A renormalized lower bound for the interacting cluster chain

Each site n ∈ ℤ has a spin ½, with Pauli matrices Xₙ, Yₙ, Zₙ, and

H = Σₙ [−XₙZₙ₊₁Xₙ₊₂ − 2 Zₙ + 0.5 ZₙZₙ₊₁].

Bound the ground-state energy per site, e, by consistent marginals that a matrix-product tensor compresses.

Bounds are rounded outwards (lower ones down, upper ones up). Gaps come from the printed numbers.

Take the matrix-product state with A(↑) = [[9, 1], [−1, −7]] and A(↓) = [[−3, 3], [−3, −2]]. On the entries 11, 12, 22 of a symmetric M, its transfer map M → ΣAMAᵀ is [[90, 0, 10], [0, −67, −13], [10, 26, 53]], with leading eigenvalue 92.41. Contracting with the left and right fixed points [[0.806, 0.016], [0.016, 0.194]] and [[0.806, −0.016], [−0.016, 0.194]] (shown rounded) gives ⟨XₙZₙ₊₁Xₙ₊₂⟩ = 0.5282, ⟨Zₙ⟩ = 0.7101 and ⟨ZₙZₙ₊₁⟩ = 0.4695, so e ≤ −1.7136. Bond dimension χ = 48 gives e ≤ −1.7462. The best product state found has −1.6250, which puts the correlation energy at about 0.1212. Gaps to −1.7462, in brackets below, are fractions of that.

Minimizing the energy over density matrices of a window whose left and right marginals agree gives e ≥ −1.892 on 3 sites (120%), −1.892 on 4 (120%), −1.805 on 5 (49%), −1.805 on 6 (49%), −1.776 on 7 (25%) and −1.776 on 8 (25%), the last in 17 s.

Beyond six sites, keep only ω = (1⊗W⊗1)ρ(1⊗W⊗1)ᵀ, of side 4χ², where W sends the inner spins to the product of their matrices: ↑↑ → [[80, 2], [−2, 48]], ↑↓ → [[−30, 25], [24, 11]], ↓↑ → [[−30, −24], [−25, 11]], ↓↓ → [[0, −15], [15, −5]], and so on. If R and L multiply in one more spin's matrix on the right and on the left, the next length's ω′ ⪰ 0 has tr_right ω′ = (1⊗R)ω(1⊗R)ᵀ and tr_left ω′ = (L⊗1)ω(L⊗1)ᵀ. The state is also averaged over the rotation by π about z, which the six-site ρ must respect. The true state meets all these conditions whatever the tensor, so each entry below is a lower bound on e. A column ends when it stalls, closes the gap or reaches a preset length.

sites | side of ρ | the tensor above | a χ = 3 tensor with energy −1.732 | a χ = 4 tensor with energy −1.7438
8 | 256 | −1.776 (25%), 0.2 s | −1.776 (25%), 0.6 s | −1.776 (25%), 2 s
12 | 4096 | −1.761 (12%), 0.3 s | −1.758 (9.7%), 2 s | −1.758 (9.7%), 13 s
16 | 65536 | −1.758 (9.7%), 0.5 s | −1.7520 (4.8%), 3 s | −1.7516 (4.5%), 28 s
24 | 2²⁴ | −1.757 (8.9%), 0.9 s | −1.7489 (2.2%), 4 s | −1.7481 (1.6%), 61 s
32 | 2³² | −1.757 (8.9%), 1 s | −1.7483 (1.7%), 7 s | not run

Compression leaves a gap of 0.0019 at best in this table, 16 times smaller than the 0.0298 of eight full sites. A random χ = 2 tensor gives −1.786 (33%) on 12 sites. Altogether −1.7481 ≤ e ≤ −1.7462. The lower bound comes from the table's entry for 24 sites and χ = 4, and the upper from the state with χ = 48, by separate certificates that are not printed.

uncertified mean | optimum on 24 sites, χ = 4 | a trial state of large χ
XₙZₙ₊₁Xₙ₊₂ | 0.4966 | 0.4855
Zₙ | 0.7650 | 0.7736
ZₙZₙ₊₁ | 0.5570 | 0.5728